A one-dimensional mixture of three Fermi gases with contact repulsion

Spinless particles fill an infinite line, with ħ = 1, total density 1 and pair potentials λc δ(x − x′). We bound the ground-state energy per particle, E, at λ = 0.05, 0.2, 0.5 and 5.

Species | Density | Mass | c with A | c with B | c with C
A (fermion) | 0.6 | 1 | – | 1 | 2
B (fermion) | 0.3 | 1.25 | 1 | – | 4
C (fermion) | 0.1 | 1 | 2 | 4 | –

Bounds on E and e(γ) are rounded outwards (lower ones down, upper ones up). Gaps come from the printed numbers.

A Lieb–Liniger gas of density n, inverse mass μ and coupling g has the energy density μn³e(γ)/2, with γ = g/(μn). Here e rises from γ at weak coupling to π²/3, and is enclosed from its integral equation, at the unrounded γ. The lowest state of any symmetry is bosonic, so this is a lower bound for any set of species that share μ and g. Split H into such pieces, where the μ's of those that hold a species add to at most its 1/mass, and the g's of those that hold a pair to at most its λc. The pieces' energies add to a lower bound. Like fermions never meet, so their coupling counts as ∞.

λ | Piece | n | μ | g | γ | e(γ) ≥ | Energy
0.05 | ABC | 1 | 0.012 | 0.05 | 4.17 | 1.6180 | 0.00971
0.05 | AC | 0.7 | 0.0042 | 0.05 | 17.0 | 2.6417 | 0.00190
0.05 | BC | 0.4 | 0.044 | 0.15 | 8.52 | 2.1942 | 0.00309
0.05 | A | 0.6 | 0.9838 | ∞ | ∞ | 3.2898 | 0.34954
0.05 | B | 0.3 | 0.744 | ∞ | ∞ | 3.2898 | 0.03304
0.05 | C | 0.1 | 0.9398 | ∞ | ∞ | 3.2898 | 0.00155
So E ≥ 0.3988.
0.2 | ABC | 1 | 0.046 | 0.2 | 4.35 | 1.653 | 0.0380
0.2 | AC | 0.7 | 0.017 | 0.2 | 16.8 | 2.635 | 0.0077
0.2 | BC | 0.4 | 0.18 | 0.6 | 8.33 | 2.177 | 0.0125
0.2 | A | 0.6 | 0.937 | ∞ | ∞ | 3.289 | 0.3328
0.2 | B | 0.3 | 0.574 | ∞ | ∞ | 3.289 | 0.0255
0.2 | C | 0.1 | 0.757 | ∞ | ∞ | 3.289 | 0.0012
So E ≥ 0.417.
0.5 | ABC | 1 | 0.12 | 0.5 | 4.17 | 1.618 | 0.0971
0.5 | AC | 0.7 | 0.042 | 0.5 | 17.0 | 2.641 | 0.0190
0.5 | BC | 0.4 | 0.44 | 1.5 | 8.52 | 2.194 | 0.0309
0.5 | A | 0.6 | 0.838 | ∞ | ∞ | 3.289 | 0.2977
0.5 | B | 0.3 | 0.24 | ∞ | ∞ | 3.289 | 0.0107
0.5 | C | 0.1 | 0.398 | ∞ | ∞ | 3.289 | 0.0007
So E ≥ 0.456.
5 | ABC | 1 | 0.8 | 5 | 6.25 | 1.951 | 0.780
5 | AC | 0.7 | 0.2 | 5 | 35.7 | 2.951 | 0.101
So E ≥ 0.88. Unused coupling: BC 15.

From above, a group of species shares one Lieb–Liniger wavefunction, with μ averaged over its particles and g over its pairs. Groups that overlap are independent, and add the mean field λc n n′ for each two of their species. Separate domains divide the line; n is then the density inside one, and its energy is weighted by its share.

λ | Group | Domain (share) | n | μ | g | γ | e(γ) ≤ | Energy
0.05 | A | 1 (1) | 0.6 | 1 | ∞ | ∞ | 3.290 | 0.35532
0.05 | B | 1 (1) | 0.3 | 0.8 | ∞ | ∞ | 3.290 | 0.03553
0.05 | C | 1 (1) | 0.1 | 1 | ∞ | ∞ | 3.290 | 0.00165
Mean field adds 0.02100, so E ≤ 0.4135.
0.2 | A | 1 (1) | 0.6 | 1 | ∞ | ∞ | 3.290 | 0.3553
0.2 | B | 1 (1) | 0.3 | 0.8 | ∞ | ∞ | 3.290 | 0.0355
0.2 | C | 1 (1) | 0.1 | 1 | ∞ | ∞ | 3.290 | 0.0016
Mean field adds 0.0840, so E ≤ 0.477.
0.5 | A | 1 (1) | 0.6 | 1 | ∞ | ∞ | 3.290 | 0.3553
0.5 | BC | 1 (1) | 0.4 | 0.85 | ∞ | ∞ | 3.290 | 0.0895
Mean field adds 0.1500, so E ≤ 0.595.
5 | AC | 1 (0.72) | 35/36 | 1 | ∞ | ∞ | 3.290 | 1.088
5 | B | 2 (0.28) | 15/14 | 0.8 | ∞ | ∞ | 3.290 | 0.453
So E ≤ 1.55.

Method | λ = 0.05 | λ = 0.2 | λ = 0.5 | λ = 5
E ≥, pieces of one species (0.02 s per λ) | 0.3924 | 0.392 | 0.392 | 0.39
E ≥, pieces of up to two species (0.05 s) | 0.3974 | 0.412 | 0.442 | 0.71
E ≥, pieces of up to three species (0.07 s) | 0.3988 | 0.417 | 0.456 | 0.88
E ≤, all independent | 0.4135 | 0.477 | 0.603 | 2.50
E ≤, one group | 1.5463 | 1.547 | 1.547 | 1.55
E ≤, all apart | 1.5419 | 1.542 | 1.542 | 1.55
E ≤, best grouping | 0.4135 | 0.477 | 0.595 | 1.55
best gap/upper bound | 3.6% | 13% | 23% | 43%